Temple and Schur bounds for Cu₅ as a trigonal bipyramid without equatorial bonds

All 5 sites are Cu²⁺ (s = 1/2). H = Σ J Sᵢ·Sⱼ over 6 bonds (model values, cm⁻¹):
J = 12 on 2–5
J = 10 on 1–4, 1–5, 2–4, 3–4
J = 9 on 3–5
Bound E(S), the lowest energy of total spin S, and find the ground state's spin.

Bounds are rounded outwards (lower ones down, upper ones up), and the squared elements w and the terms of Schur's sum are rounded up. Errors and differences come from the printed numbers.

With S(…) summing spins, H is H₀ = 10 S(1,2,3)·S(4,5) plus V = 2 S₂·S₅ − S₃·S₅. If S(1,3), S(1,2,3) and S(4,5) have spins a, b and c, H₀ has Kambe's levels ε = −5 b(b+1) − 5 c(c+1) + 5 S(S+1). Piece by piece,
  2 S₂·S₅ ≥ −2×(1/2)×(1/2 + 1) = −1.5
  −S₃·S₅ ≥ −(1/2)×(1/2) = −0.25
So V ≥ −1.5 − 0.25 = −1.75.

By Weyl, a sector's nth level is at least its nth ε − 1.75; ρ is this bound for n = 2. Its first Kambe state has ⟨H⟩ = η ≥ E, where each bond of V adds J × projection factors × the dot product of the groups it joins. V's squared elements w to other states follow from 6j symbols, and only nonzero ones are listed. Temple gives E ≥ η − Σw/(ρ − η) if η < ρ. The Schur complement gives E ≥ L if L < ρ and Σ w/(ε − 1.75 − L) ≤ η − L.

S = 1/2, 5 multiplets: (a, b, c) = (1, 3/2, 1) at ε = −25, (0, 1/2, 1) at −10, (1, 1/2, 1) at −10, (0, 1/2, 0) at 0, …
  η = −25 + 2×(1/3)×(1/2)×(−5/2) − 1×(1/3)×(1/2)×(−5/2) = −305/12, between −25.416667 and −25.416666, and ρ = −11.75.
  To (0, 1/2, 1) at −10: w < 0.041667
  To (1, 1/2, 1) at −10: w = (2×2 + 1)²×1/72 < 0.34723
  To (0, 1/2, 0) at 0: w = 1/8 = 0.125
  To (1, 1/2, 0) at 0: w = (2×2 + 1)²×1/24 < 1.0417
  Temple: E ≥ −25.416667 − 1.555597/13.666666 ≥ −25.5305.
  Schur: L = −25.4941 works, as 0.041667/13.7441 + 0.34723/13.7441 + 0.125/23.7441 + 1.0417/23.7441 ≤ 0.003032 + 0.025264 + 0.005265 + 0.043872 = 0.077433 ≤ 0.077433.

S = 3/2, 4 multiplets: (a, b, c) = (1, 3/2, 1) at ε = −10, (1, 3/2, 0) at 0, (0, 1/2, 1) at 5, (1, 1/2, 1) at 5.
  η = −10 + 2×(1/3)×(1/2)×(−1) − 1×(1/3)×(1/2)×(−1) = −61/6, between −10.16667 and −10.16666, and ρ = −1.75.
  To (1, 3/2, 0) at 0: w = (2 − 1)²×5/48 < 0.1042
  To (0, 1/2, 1) at 5: w < 0.1042
  To (1, 1/2, 1) at 5: w = (2×2 + 1)²×5/144 < 0.8681
  Temple: E ≥ −10.16667 − 1.0765/8.41666 ≥ −10.2946.
  Schur: L = −10.251 works, as 0.1042/8.501 + 0.1042/13.501 + 0.8681/13.501 ≤ 0.01226 + 0.00772 + 0.0643 = 0.08428 ≤ 0.08433.

Diagonalization certifies −25.48800 ≤ E(1/2) ≤ −25.48799. Errors from that upper end, relative to η − E ≈ −25.416666 + 25.48799 = 0.071324, with Schur and Ritz keeping the lowest Kambe states exactly:
  Weyl: ≥ −26.75 (1769%)
  Temple: ≥ −25.5305 (60%)
  1 state: ≥ −25.4941 (8.6%), ≤ −25.416666 (100%)
  3 states: ≥ −25.4915 (4.9%), ≤ −25.4414 (65%)

For other spins Weyl gives E(5/2) ≥ 13.25 from (1, 3/2, 1). So S = 1/2 is lowest, by between −10.251 + 25.48799 = 15.23699 and −10.16666 + 25.488 = 15.32134 cm⁻¹.